Rydberg blockade on a 15-site patch of the maple-leaf lattice, at detuning Δ = 4

15 atoms sit on a triangular grid of spacing 1 (dots are empty):
   1   2   3   4
 5   6   .   7   8
   9  10  11  12
 .  13  14  15   .
A radius of 1.9 blockades 46 pairs. No such pair may be doubly excited. In units of half the Rabi frequency, H = −Σ σˣᵢ − Δk on the allowed configurations, where k counts excited atoms and Δ = 4. Bound the lowest energy E₀.

Bounds, including those on Hψ/ψ, ⟨k⟩ and the cliques' levels, are rounded outwards (lower ones down, upper ones up). Widths come from the printed bounds.

Keeping the blockade only inside the cliques {1,2,5,6}, {3,4,7,8}, {9,10,13}, {11,12,14,15} enlarges the space, which can only lower the energy. Each clique is then a superatom whose drive grows as √size, with lowest level −(4 + √(16 + 4×4))/2 > −4.829 and −(4 + √(16 + 4×3))/2 > −4.646, so E₀ ≥ −3×4.829 − 4.646 = −19.133.

Off-diagonal elements are ≤ 0, so E₀ ≥ min Hψ/ψ for any ψ > 0 (Barta). The N(k) configurations with k excitations leave at most F(k) atoms free to be excited. Take ψ = 1.27ᵏ. Then Hψ/ψ (last column) is lowest for an excited set that leaves the most free:
k | N | such a set | its free atoms | F | −k/1.27 − 4k − 1.27F ≥
0 | 1 | {} | {1…15} | 15 | −19.05
1 | 15 | {1} | {3,4,7,8,10…15} | 10 | −17.49
2 | 59 | {1,13} | {3,4,7,8,12,15} | 6 | −17.2
3 | 63 | {1,13,15} | {3,4,8} | 3 | −18.18
4 | 14 | {1,3,10,12} | {} | 0 | −19.15
So this ψ gives E₀ ≥ −19.15. From above, ψ = 4ᵏ weights the rows by N×16ᵏ ≈ 1, 240, 15,104, 258,048, 917,504. The unrounded weights give ⟨k⟩ ≥ 3.757, so E₀ ≤ −(4 + 2/4)⟨k⟩ ≤ −16.90.

Now let ψ be any function of k. Barta gives E₀ ≥ −18.6 if every ratio r(k) = ψ(k+1)/ψ(k) has F(k)r(k) ≤ 18.6 − 4k − k/r(k−1). Rounding each down:
  r(0) = 18.6/15 → 1.24
  r(1) = (18.6 − 4 − 1/1.24)/10 → 1.379
  r(2) = (18.6 − 8 − 2/1.379)/6 → 1.524
  r(3) = (18.6 − 12 − 3/1.524)/3 → 1.543
and finally 18.6 − 16 − 4/1.543 ≈ 0.0076 ≥ 0. This is a tridiagonal eigenproblem with squared off-diagonals (k+1)F(k) = 15, 20, 18, 12. Rayleigh's upper bound replaces F(k) by its mean (k+1)N(k+1)/N(k), giving 15, 2²×59/15 ≈ 15.7, 3²×63/59 ≈ 9.61, 4²×14/63 ≈ 3.56.

Or each excited atom brings its own factor:
atoms | neighbours | factor | true occupation ≈
1, 4 | 1: {2,5,6,9} | 1.45 | 0.34
5, 8 | 5: {1,2,6,9,10} | 1.45 | 0.33
13, 15 | 13: {6,9,10,11,14} | 1.45 | 0.89
2, 3 | 2: {1,3,5,6,7,10} | 1.45 | 0.22
9, 12 | 9: {1,5,6,10,13,14} | 1.45 | 0.04
14 | 14: {9…13,15} | 0.44 | 0.0002
6, 7 | 6: {1,2,3,5,9,10,11,13} | 0.44 | 0.0003
10, 11 | 10: {2,5,6,7,9,11,13,14,15} | 1.45 | 0.002
Of the 152 configurations, none is worse than the first of these three:
  {6,7,14} excited, none free: −12 − 3/0.44 ≥ −18.819
  {5,8,13,15} excited, none free: −16 − 4/1.45 ≥ −18.759
  {3,5,13,15} excited, none free: −16 − 4/1.45 ≥ −18.759
So E₀ ≥ −18.819, against −19.15 with one factor.

Barta's and Rayleigh's bounds, each optimized separately, with parameters counted after symmetry and widths relative to the 1.7337 that driving provably gains below −16:
  ψ(k), from the two tridiagonal eigenvalues (4 parameters): [−18.5943, −16.9597], 94%
  a factor per excited atom (8 parameters): [−18.7551, −17.6951], 61%
  × a function of k (11 parameters): [−18.2395, −17.6958], 31%
  × a factor per free atom (19 parameters): [−17.8001, −17.7299], 4.0%
  × pair factors at distance 2 in the blockade graph (40 parameters, 0.1 s): [−17.7507, −17.7329], 1.0%
  eigenvector (all 152 configurations): [−17.7338, −17.7337]

Eigenvectors also give E₀ ≥ −16.8279 at Δ = 3.75 and −18.6483 at 4.25. By concavity in Δ, the ground state's ⟨k⟩ lies between 4(17.7337 − 16.8279) = 3.6232 and 4(18.6483 − 17.7337) = 3.6584. So a measurement finds one of the 14 maximum independent sets with probability ≥ ⟨k⟩ − 3 ≥ 0.6232 (numerically 0.69).